Three protons and three neutrons in the 0g9/2 shell with a Gaussian force: bounds on the lowest I = 1, T = 0 level

Three protons and three neutrons occupy one j = 9/2 orbit, a finite basis of 20 states, as in the simplest model of ⁸⁶Tc on a ⁸⁰Zr core. In MeV,
H = −2 n₀ − 1.68 n₁ − 1.28 n₂ − 0.97 n₃ − 0.77 n₄ − 0.66 n₅ − 0.59 n₆ − 0.61 n₇ − 0.58 n₈ − 1.29 n₉,
where n_J counts the pairs of angular momentum J = 0, …, 9 (isospin 1 for even J, 0 for odd). The pair energies come, scaled and rounded, from an attraction ∝ exp(−r²/μ²) that is the same in all partial waves, with μ = 1 in units of the oscillator length. Bound E, the lowest of the 13 levels with total spin I = 1 and isospin T = 0.

Bounds are rounded outwards (lower ones down, upper ones up), and the certificate's collected terms down. Gaps and percentages come from the printed numbers.

⟨H⟩ depends only on the mean n_J ≥ 0, so minimizing it under any conditions that every state obeys bounds E from below. There are 6·5/2 = 15 pairs, so E ≥ 15·(−2) = −30. Written as a sum over pairs, T² fixes Y = n₀ + n₂ + n₄ + n₆ + n₈ at T(T + 1)/2 + 3·6·4/8 = 9. Likewise I² fixes X = 2 n₁ + 6 n₂ + 12 n₃ + 20 n₄ + 30 n₅ + 42 n₆ + 56 n₇ + 72 n₈ + 90 n₉ at I(I + 1) + 6·4·j(j + 1) = 2 + 594 = 596. These sum rules give −24.64, at n₀ = 74/9, n₈ = 7/9 and n₉ = 6.

The square of the rank-k multipole operator (k = 2, …, 9) can't be negative. Recoupled into pairs, it is G_k = 6 + 2 Σ R_k(J) n_J ≥ 0, with R_k(J) = −10(−1)^J{9/2 9/2 J; 9/2 9/2 k} (a 6j symbol). The isovector one (k ≥ 1) is G′_k = 18 + 2 (Σ_(J even) − 3 Σ_(J odd)) R_k(J) n_J ≥ 0. The SO(5) quasi-spin Casimir gives n₀ = [(6 − v)(20 − v)/4 + t(t + 1)]/10 at seniority v and reduced isospin t. State counting allows (v, t) = (2, 0), (4, 1) and (6, 0), with n₀ = 9/5, 1 and 0, so n₀ ≤ 9/5.

Of these 18 inequalities the minimum violates eight. Each step imposes the violated one that raises the bound most. Only the closest runners-up are named, and bounds come from the unrounded minima.
1. Imposing n₀ ≤ 9/5 gives E ≥ −20.43, at n₀ = 9/5, n₂ ≈ 7.01, n₈ ≈ 0.194 and n₉ = 6. In its place, G₉ (which was −10) would give −21.20, G₃ (which was −7.7) would give −22.00 and G′₁ (which was −27) would give −22.07.
2. G′₁ = 18 − (198 n₀ − 570 n₁ + 174 n₂ − 450 n₃ + 118 n₄ − 234 n₅ + 30 n₆ + 78 n₇ − 90 n₈ + 486 n₉)/99 is −27.2 there. Imposing G′₁ ≥ 0 gives E ≥ −19.39, at n₀ = 9/5, n₁ ≈ 1.91, n₂ ≈ 4.46, n₈ ≈ 2.74 and n₉ ≈ 4.09. In its place, G₉ (which was −5.2) would give −19.50 and G′₃ (which was −1.2) would give −20.31.
3. G₃ = 6 − (6006 n₀ + 4550 n₁ + 2093 n₂ − 555 n₃ − 2429 n₄ − 2709 n₅ − 1120 n₆ + 1568 n₇ + 2940 n₈ − 1764 n₉)/3003 is −3.9 there. Imposing G₃ ≥ 0 gives E ≥ −18.49, at n₀ = 9/5, n₁ ≈ 1.91, n₂ ≈ 2.50, n₄ ≈ 2.48, n₈ ≈ 2.22 and n₉ ≈ 4.09.
Now all 18 hold. For a certificate, subtract the conditions with rounded multipliers, collect terms, and give all 15 pairs the lowest coefficient:
H ≥ H − 0.35 (9/5 − n₀) − 0.0784 G′₁ − 0.231 G₃ − 0.767 (Y − 9) − 0.00842 (X − 596)
≥ 8.4941 − 1.7982 n₀ − 1.7983 n₁ − 1.7988 n₂ − 1.4701 n₃ − 1.7988 n₄ − 1.3063 n₅ − 1.7731 n₆ − 0.8992 n₇ − 1.7984 n₈ − 1.7987 n₉
≥ 8.4941 − 15·1.7988 ≥ −18.49.
Leaving out one group at a time, the linear program falls to −19.39 without the odd-rank G_k, to −19.09 without the G′_k and to −18.69 without seniority, and can spare the even-rank G_k.

Trial states in this sector bound E from above. One of greatest G₂, with n_J ≈ 0.51, 1.13, 3.47, 0.88, 1.82, 0.88, 0.20, 0.11, 2.99, 2.99, gives E ≤ −15.99. The best I = 1, T = 0 vector in 888 determinants (0.1 s), with n_J ≈ 0.77, 1.34, 2.93, 0.79, 1.81, 0.76, 0.56, 0.22, 2.93, 2.89, gives E ≤ −16.09. The best vector's excess of 2.40 MeV over −18.49 comes from the certificate's terms (multiplier times value in the unrounded state), led by 0.0784·10.4 for G′₁ (34%), 0.4925·0.757 for n₅ (16%), 0.231·1.60 for G₃ (15%), 0.35·1.03 for (9/5 − n₀) (15%) and 0.3287·0.792 for n₃ (11%).

For O of the form a†a†a† (T1) or a†a†a (T2), the three-body terms of O†O + OO† ≥ 0 cancel, which leaves 49 matrix conditions on the n_J, of size ≤ 10. Step 3 violates 20, above all T2 at rank 7/2 and isospin 3/2. That one implies 27 n₀ + 10 n₁ + 20 n₂ + 43 n₃ + 10 n₄ + 55 n₅ + 11 n₆ + 43 n₇ + 33 n₈ − 76 n₉ ≥ 0, where step 3 has −95, and this cut alone gives −17.95. With all 49, a minimum (uncertified) has n_J ≈ 1.80, 1.16, 2.41, 0.66, 2.18, 0.51, 0.00, 0.17, 2.61, 3.49.
conditions | E ≥ | gap | time
sum rules | −24.64 | 227% | <1 ms
linear program | −18.49 | 64% | 3 ms
+ T1 | −18.49 | 64% | 40 ms
+ T2 | −17.42 | 35% | 0.1 s
Gaps to the upper bound are shares of the 3.76 MeV of binding below −12.33, the mean energy of all T = 0 states. So −17.42 ≤ E ≤ −16.09 MeV, with the lower bound from the T2 row, whose own certificate isn't printed.

Nearby spins have these numbers of levels, two lower bounds and upper bound.
I | levels | linear program | + T1, T2 | E ≤
1 | 13 | −18.49 | −17.42 | −16.09
2 | 10 | −18.18 | −17.06 | −15.03
3 | 24 | −18.40 | −17.32 | −15.93
4 | 19 | −18.06 | −16.93 | −14.83
5 | 28 | −18.25 | −17.13 | −15.52
6 | 24 | −17.87 | −16.70 | −14.92
7 | 30 | −18.03 | −16.85 | −15.93
8 | 22 | −17.62 | −16.38 | −15.63
The lowest T = 0 level lies at or below −16.09. Run on all 20 possible spins, listed or not, the linear program leaves I ≤ 14 for it, the least bound among the rest being −16.08 at I = 15. Adding T1 and T2 leaves I ≤ 9, the least bound among the rest being −16.08 at I = 15, where only the linear program was run.